The spatial extent of OHCHCHCHCHCHO from density matrices under an energy cap

C₅H₆O₂ is the planar all-trans zigzag OH–CH–CH–CH–CH–CH–O, numbered 1 to 7 in that order. Its chain bonds lie in the yz plane at ±30° to +y, with the even atoms towards +z, and all its angles are 120°, with the zigzag continued by the H on O1. It has O1–C2 = 1.34, C2–C3 = 1.35, C3–C4 = 1.45, C4–C5 = 1.36, C5–C6 = 1.46, C6–O7 = 1.22, O–H = 0.97 and C–H = 1.09 Å. Ĥ is the Coulomb Hamiltonian of 8 π electrons (44 more are frozen) in 7 orbitals: π₁² π₂² π₃² π₄² of Hartree–Fock (RHF) in cc-pVDZ, and the 3 virtual π combinations closest to the STO-3G space. Its rounded integrals define a finite-basis problem, not the continuum one. Energies are in mEh, with totals counted from E(RHF) = −342.532 Eh. The Fock levels are π₁ −600 (74% on O1), π₂ −521 (46% on O7), π₃ −435 (30% on C4), π₄ −309 (30% on C5), π₅ 155 (27% on C4), π₆ 297 (29% on C6) and π₇ 398 (27% each on C4 and C5). Percentages are uncertified weights of orbitals on atoms and, below, of vectors in excitations i → a of the RHF determinant (only the largest are listed).

ψ is the lowest of 490 ¹A′ states (in Cs), and A is the spatial extent, Σr² over the 8 active electrons, about the centre of nuclear charge (in a₀²). Operators are projected on these states. Enclose ⟨A⟩ in ψ by semidefinite programs over the 665 elements of the one- and two-electron density matrices, given the electron number N, the spin S and an upper bound U on the energy. Bounds are rounded outwards. Widths are taken from the printed bounds; other table entries, intermediate steps and diagnostics use unrounded values.

The one-electron matrix of A has the rounded eigenvalues 3.6, 8.5, 9.4, 22.2, 27, 45.8, 48. Filling the unrounded ones from either end with 4 pairs gives A₋ = 87 ≤ A ≤ A₊ = 287. Shell by shell, RHF gives 2×39.713 (π₁) + 2×34.140 (π₂) + 2×17.140 (π₃) + 2×17.977 (π₄) ≈ 217.94. Every state has ⟨O†O⟩ ≥ 0 for O ~ aa (D), a†a† (Q) and a†a (G), and ⟨O†O + OO†⟩ ≥ 0 for aaa (T1). For O ~ a†a that keep its spin and spatial symmetry, the eigenstate ψ also obeys 21 Brillouin equations ⟨[Ĥ, O]⟩ = 0 (B) and, being the lowest, stability, ⟨[O†, [Ĥ, O]]⟩ ≥ 0 (St). So ⟨A⟩ lies between the extremes of A over all density matrices that pass these tests and have ⟨Ĥ⟩ ≤ U; no gap is needed. With U = −75.78, from full CI, verified dual solutions give these intervals, whose widths are in units of 1.71, the distance from RHF's 217.94 to the uncertified true 216.23:
conditions | largest block | seconds | energy ≥ | ⟨A⟩ | width
D and occupations ≤ 2 | 28 | 0.55 | −3151 | [109, 287] | 100
DQ | 28 | 0.79 | −422 | [170, 231] | 36
DQG | 49 | 2.3 | −80.3 | [212.7, 219.7] | 4.1
DQG + B | 49 | 2.2 | −80.3 | [214.8, 217.5] | 1.6
DQG + T1 | 112 | 7.4 | −76.43 | [214.8, 217.6] | 1.6
DQG + T1 + B | 112 | 7.3 | −76.43 | [215.71, 216.66] | 0.56

B removes 61% of the DQG width. It cannot raise the energy bound, since the relaxed set is closed under orbital rotations. T1 takes the distance from that bound to U from 4.52 to 0.65, for which a square-root law predicts a width of 7×√(0.65/4.52) ≈ 2.7; it is 2.8. Keeping occupations between 0 and 2, DQG + B gives [214.4, 218.5] without D, [213.0, 218.5] without Q and [172, 227] without G.

On states of this N and S, with the squares O†O sorted by O's spin, the DQG certificates read, with rounded multipliers, A − 212.7 ⪰ 0.395(U − Ĥ) + squares, whose mean in ψ includes 38% from singlet G, 24% from singlet Q and 19% from triplet G; and 219.7 − A ⪰ 0.387(U − Ĥ) + squares, whose mean in ψ includes 36% from singlet G, 23% from singlet D and 19% from singlet Q. DQG's extreme one-electron density matrices (uncertified) differ most in:
element | of A | at the minimum | in ψ | at the maximum
π₃–π₅ | 8.8 | −0.099 | −0.017 | 0.045
π₄–π₆ | 8.7 | −0.059 | −0.009 | 0.080
π₂–π₅ | 4.2 | −0.062 | −0.025 | −0.008
π₁–π₅ | 2.1 | −0.031 | −0.005 | 0.015
The minimum has |⟨[Ĥ, O]⟩| = 83 for the rotation of π₃ into π₅, and a violated doublet T1 condition, led by a(π₃) a(π₃) a(π₇). The maximum has |⟨[Ĥ, O]⟩| = 85 for the rotation of π₃ into π₅, and a violated doublet T1 condition, led by a(π₃) a(π₆) a(π₅).

Looser caps give these intervals, beside the extremes over genuine states under the same cap:
cap U | all ¹A′ states (uncertified) | DQG | DQG + B | DQG + B + St
none | – | [87, 287] | [89, 277] | [147, 246]
0 (RHF) | [201, 231] | [200, 232] | [208, 223] | [208, 223]
−71.0 (CISD) | [212.6, 219.8] | [211, 222] | [214.2, 218.0] | [214.2, 218.0]
−75.78 (full CI) | [216.07, 216.38] | [212.7, 219.7] | [214.8, 217.5] | [214.8, 217.5]

Under the RHF and CISD caps, DQG + B gives a narrower interval than perfect knowledge of which density matrices belong to states would. With no cap, B and St leave 50% of DQG's interval, and B alone 94%. The RHF value, 217.941, is first excluded by DQG + B, and DQG + T1 + B proves that correlation in this space lowers ⟨A⟩ by 1.28 to 2.24 a₀².